The second gap of the optical superlattice −2.5 cos 4x + 2 cos 6x − 5 cos 8x

An atom on the infinite line has H = −d²/dx² + V with V = −2.5 cos 4x + 2 cos 6x − 5 cos 8x, of period π, in recoil units. Bound the gap between bands 2 and 3.

Bounds are rounded outwards (lower ones down, upper ones up). Percentages, and bounds on the gap for this V, come from the printed numbers.

V is even, so by Floquet theory gap n lies between the levels aₙ and bₙ that grow out of cos nx and sin nx. Here they are a₂ and b₂, of period π. Adding the amplitudes gives V ≥ v = −9.5.

a₂ is the second level among 1, cos 2x, cos 4x, …, where
V × 1 = −2.5 cos 4x + 2 cos 6x − 5 cos 8x
V cos 2x = −1.25 cos 2x + cos 4x − 3.75 cos 6x + cos 8x − 2.5 cos 10x
V cos 4x = −1.25 + cos 2x − 2.5 cos 4x − 1.25 cos 8x + cos 10x − 2.5 cos 12x
V cos 6x = 1 − 3.75 cos 2x − 1.25 cos 10x + cos 12x − 2.5 cos 14x
Twice the mean of f(H − E)g, for f and g up to cos 6x, is the matrix

  [−2E, 0, −2.5, 2]
  [0, 2.75 − E, 1, −3.75]
  [−2.5, 1, 13.5 − E, 0]
  [2, −3.75, 0, 36 − E]

At E = 2.29 its pivots in Gaussian elimination (exact in sign) are −4.58, 0.460, 10.4 and −0.780. As two are negative, min–max gives a₂ < 2.29. On the omitted waves H − E ≥ q² + v − E, where q ≥ 8 is the wave number. So the Schur complement is at least the matrix minus Σ uuᵀ/(q² + v − E), with u each wave's column of couplings. For the lower bound take E = 2.19:

omitted | u | denominator
cos 8x | (−5, 1, −1.25, 0) | 64 − 9.5 − 2.19 = 52.31
cos 10x | (0, −2.5, 1, −1.25) | 100 − 9.5 − 2.19 = 88.31
cos 12x | (0, 0, −2.5, 1) | 144 − 9.5 − 2.19 = 132.31
cos 14x | (0, 0, 0, −2.5) | 196 − 9.5 − 2.19 = 184.31

The entries that change are
(1, 1): −4.38 − 25/52.31 ≈ −4.85792
(1, 2): 0 + 5/52.31 ≈ 0.09558
(1, 3): −2.5 − 6.25/52.31 ≈ −2.61948
(2, 2): 0.56 − 1/52.31 − 6.25/88.31 ≈ 0.47011
(2, 3): 1 + 1.25/52.31 + 2.5/88.31 ≈ 1.05221
(2, 4): −3.75 − 3.125/88.31 ≈ −3.78539
(3, 3): 11.31 − 1.5625/52.31 − 1/88.31 − 6.25/132.31 ≈ 11.22157
(3, 4): 0 + 1.25/88.31 + 2.5/132.31 ≈ 0.03305
(4, 4): 33.81 − 1.5625/88.31 − 1/132.31 − 6.25/184.31 ≈ 33.75084

The pivots become −4.86, 0.472, 10.5 and 0.319. As only one is negative, a₂ ≥ 2.19.

b₂ is the lowest level among sin 2x, sin 4x, sin 6x, …, where
V sin 2x = 1.25 sin 2x − sin 4x + 1.25 sin 6x + sin 8x − 2.5 sin 10x
V sin 4x = −sin 2x + 2.5 sin 4x − 1.25 sin 8x + sin 10x − 2.5 sin 12x
V sin 6x = 1.25 sin 2x − 1.25 sin 10x + sin 12x − 2.5 sin 14x
V sin 8x = sin 2x − 1.25 sin 4x − 1.25 sin 12x + sin 14x − 2.5 sin 16x
Up to sin 8x the matrix is

  [5.25 − E, −1, 1.25, 1]
  [−1, 18.5 − E, 0, −1.25]
  [1.25, 0, 36 − E, 0]
  [1, −1.25, 0, 64 − E]

At E = 5.12 its pivots are 0.130, 5.69, 2.61 and −118. As one is negative, b₂ < 5.12. For the lower bound take E = 5.04:

omitted | u | denominator
sin 10x | (−2.5, 1, −1.25, 0) | 100 − 9.5 − 5.04 = 85.46
sin 12x | (0, −2.5, 1, −1.25) | 144 − 9.5 − 5.04 = 129.46
sin 14x | (0, 0, −2.5, 1) | 196 − 9.5 − 5.04 = 181.46
sin 16x | (0, 0, 0, −2.5) | 256 − 9.5 − 5.04 = 241.46

The entries that change are
(1, 1): 0.21 − 6.25/85.46 ≈ 0.13687
(1, 2): −1 + 2.5/85.46 ≈ −0.97075
(1, 3): 1.25 − 3.125/85.46 ≈ 1.21343
(2, 2): 13.46 − 1/85.46 − 6.25/129.46 ≈ 13.40002
(2, 3): 0 + 1.25/85.46 + 2.5/129.46 ≈ 0.03394
(2, 4): −1.25 − 3.125/129.46 ≈ −1.27414
(3, 3): 30.96 − 1.5625/85.46 − 1/129.46 − 6.25/181.46 ≈ 30.89955
(3, 4): 0 + 1.25/129.46 + 2.5/181.46 ≈ 0.02343
(4, 4): 58.96 − 1.5625/129.46 − 1/181.46 − 6.25/241.46 ≈ 58.91654

The pivots become 0.137, 6.51, 8.68 and 14.8. As none is negative, b₂ ≥ 5.04.

So 2.75 ≤ b₂ − a₂ ≤ 2.93. With other numbers of waves in each sector:

waves | a₂ | b₂ | uncertainty/gap | time
2 | [2.01, 2.76] | [5.01, 5.18] | 32% | 3 ms
3 | [2.06, 2.67] | [5.041, 5.125] | 24% | 2 ms
4 | [2.193, 2.282] | [5.044, 5.111] | 5.5% | 2 ms
5 | [2.194, 2.276] | [5.05125, 5.05161] | 2.9% | 3 ms
6 | [2.2020, 2.2032] | [5.051281, 5.051325] | 0.044% | 3 ms
7 | [2.20205, 2.20259] | [5.051282, 5.051311] | 0.020% | 3 ms
8 | [2.202079, 2.202108] | [5.051283, 5.051296] | 0.0015% | 2 ms
9 | [2.202079, 2.202097] | [5.05128377, 5.05128381] | 0.00063% | 2 ms

The gap therefore lies in [2.84918677, 2.84920481]. Against b₂ ≈ 5.05128, the upper bound from four waves, 5.11075, is 0.05947 too high and the lower one, 5.04468, is 0.00660 too low. Using the smallest denominator throughout would leave it 0.00681 too low. Aronszajn's projection of V − v on the same waves leaves it 0.00607 too low.

Perturbatively, a₂ − b₂ is about twice the amplitude for scattering from wave number −2 to 2. Keeping only forward steps:
−2 → 2: −1.25
Twice that is about −2.50, which is 0.877 times the true value.

Changing one amplitude:

amplitude of cos 8x | a₂ − b₂
5 | [−2.06, −2.05]
0 | [−2.48, −2.47]
−2.5 | [−2.67, −2.66]
−5 | [−2.85, −2.84]
−10 | [−3.15, −3.14]
−15 | [−3.36, −3.35]